Bottom of the lowest band, from local energies, in a centred rectangular lattice with plane group cm

A particle in the infinite continuum has H = −∇² + V, where

V = −1.5 C₁ + 2.5 C₂ + 1.5 C₃
C₁ = cos x cos y
C₂ = cos x sin y
C₃ = sin 2y

The coordinates are the phases bᵢ·r of the conventional cell's reciprocal basis, so ∇² = ∂x² + 0.75∂y², with energies in units of ħ²b₁²/2m. Reciprocal vectors G = (h, j) have integer entries with h + j even, and |G|² = h² + 0.75j². Bound the least energy E₀, which is measured from V's mean.

Bounds are rounded outwards (lower ones down, upper ones up). Percentages come from the printed numbers.

Term by term V ≥ −(1.5×1 + 2.5×1 + 1.5×1) = −5.5, and subdividing the cell proves V ≥ v = −4.36. To improve on E₀ ≥ −4.36, write H = (∇ + ∇S)†·(∇ + ∇S) + ε, with S real and periodic. Here ε = V + ∇²S − |∇S|² is the local energy of exp(−S). The first term is nonnegative and annihilates exp(−S), so min ε ≤ E₀ ≤ max ε (Barta).

Build S from C₁, C₂ and C₃. Each symmetrized wave C below has −∇²C = tC, so its coefficient in ∇Cᵢ·∇Cⱼ is that in CᵢCⱼ times (tᵢ + tⱼ − t)/2.

wave | t | size at most
C₁ | 1.75 | 1
C₂ | 1.75 | 1
C₃ | 3 | 1
C₄ = cos 2y | 3 | 1
C₅ = cos 2x | 4 | 1
C₆ = cos 2x cos 2y | 7 | 1
C₇ = cos 2x sin 2y | 7 | 1
C₈ = cos x cos 3y | 7.75 | 1
C₉ = cos x sin 3y | 7.75 | 1
C₁₀ = cos 4y | 12 | 1

C₁² = 1/4 + (1/4) C₄ + (1/4) C₅ + (1/4) C₆, so |∇C₁|² = 7/16 + (1/16) C₄ − (1/16) C₅ − (7/16) C₆
C₁C₂ = (1/4) C₃ + (1/4) C₇, so ∇C₁·∇C₂ = (1/16) C₃ − (7/16) C₇
C₁C₃ = (1/2) C₂ + (1/2) C₉, so ∇C₁·∇C₃ = (3/4) C₂ − (3/4) C₉
C₂² = 1/4 − (1/4) C₄ + (1/4) C₅ − (1/4) C₆, so |∇C₂|² = 7/16 − (1/16) C₄ − (1/16) C₅ + (7/16) C₆
C₂C₃ = (1/2) C₁ − (1/2) C₈, so ∇C₂·∇C₃ = (3/4) C₁ + (3/4) C₈
C₃² = 1/2 − (1/2) C₁₀, so |∇C₃|² = 3/2 + (3/2) C₁₀

For S = s₁C₁ + s₂C₂ + s₃C₃, ε has mean −0.4375 s₁² − 0.4375 s₂² − 1.5 s₃², and its terms include C₁ times −1.5 − 1.75 s₁ − 1.5 s₂s₃, C₂ times 2.5 − 1.75 s₂ − 1.5 s₁s₃ and C₃ times 1.5 − 3 s₃ − 0.125 s₁s₂.

The coefficients −6/7, 10/7 and 0.5 would make ∇²S cancel V. Tuned for a term-by-term estimate, S = −0.85 C₁ + 0.85 C₂ gives
ε = −0.6321875 − 0.0125 C₁ + 1.0125 C₂ + 1.5903125 C₃ + 0.0903125 C₅ − 0.6321875 C₇.
The waves add up to at most 3.338 in size, so E₀ ≥ −3.98.

Tuned for the true minimum, S = −0.59 C₁ + 0.84 C₂ + 0.27 C₃ gives
ε = −0.57034375 − 0.8077 C₁ + 1.26895 C₂ + 0.75195 C₃ + 0.02234375 C₄ + 0.06585625 C₅ − 0.15640625 C₆ − 0.43365 C₇ − 0.3402 C₈ − 0.23895 C₉ − 0.10935 C₁₀.
At (0, 3π/2), ε ≈ −1.99, and subdivision proves −2.03 ≤ ε ≤ 1.2 everywhere.

Since min ε is concave in S, it can be maximized numerically, and then proved by subdivision. The listed waves join S in order of their terms' sizes in the last ε above. The shortfall is measured from the upper end of −1.66257 ≤ E₀ ≤ −1.66256, which Ritz's method and a Schur complement give in 482 fully symmetric functions (the ground state is positive, so it has that symmetry).

waves in S | rounded coefficients of C₁, C₂, C₃ | E₀ ≥ | relative shortfall | time
C₁, C₂ and C₃ | −0.59, 0.83, 0.27 | −2.02 | 21% | 19 ms
+ C₇, C₈ | −0.69, 0.99, 0.28 | −1.94 | 17% | 72 ms
+ C₆, C₉, C₁₀ | −0.72, 1.1, 0.36 | −1.79 | 7.7% | 80 ms
+ C₄, C₅ | −0.81, 1.1, 0.34 | −1.78 | 7.1% | 50 ms
+ 10 more from the previous row's ε | −0.94, 1.2, 0.42 | −1.689 | 1.6% | 0.2 s
+ 20 more from the previous row's ε | −0.99, 1.3, 0.43 | −1.6685 | 0.36% | 0.96 s

Second-order perturbation theory gives −1.5²×(1/4)/1.75 − 2.5²×(1/4)/1.75 − 1.5²×(1/2)/3 ≈ −1.589, which is provably too high, by about 4.4% of |E₀|.

Scale V by λ, and compare the first row's bound and relative shortfall with those of the Schur complement on the 5 functions of least t, which lowers λV among the rest to a floor proved afresh for each λ. Barta's bounds use the unrounded coefficients.

λ | E₀ at most | floor of λV | rounded coefficients in S | Barta | Schur
0.25 | −0.11279 | −1.09 | −0.22, 0.33, 0.11 | −0.210 (86%) | −0.11317 (0.34%)
1 | −1.66256 | −4.36 | −0.59, 0.83, 0.27 | −2.02 (21%) | −1.91 (15%)
4 | −11.67 | −17.5 | −1.3, 1.8, 0.58 | −12.10 (3.7%) | −16.2 (39%)
16 | −57.91 | −69.8 | −2.7, 3.8, 1.2 | −58.38 (0.81%) | −77.9 (35%)

Barta's bound is the higher only at λ = 4 and 16.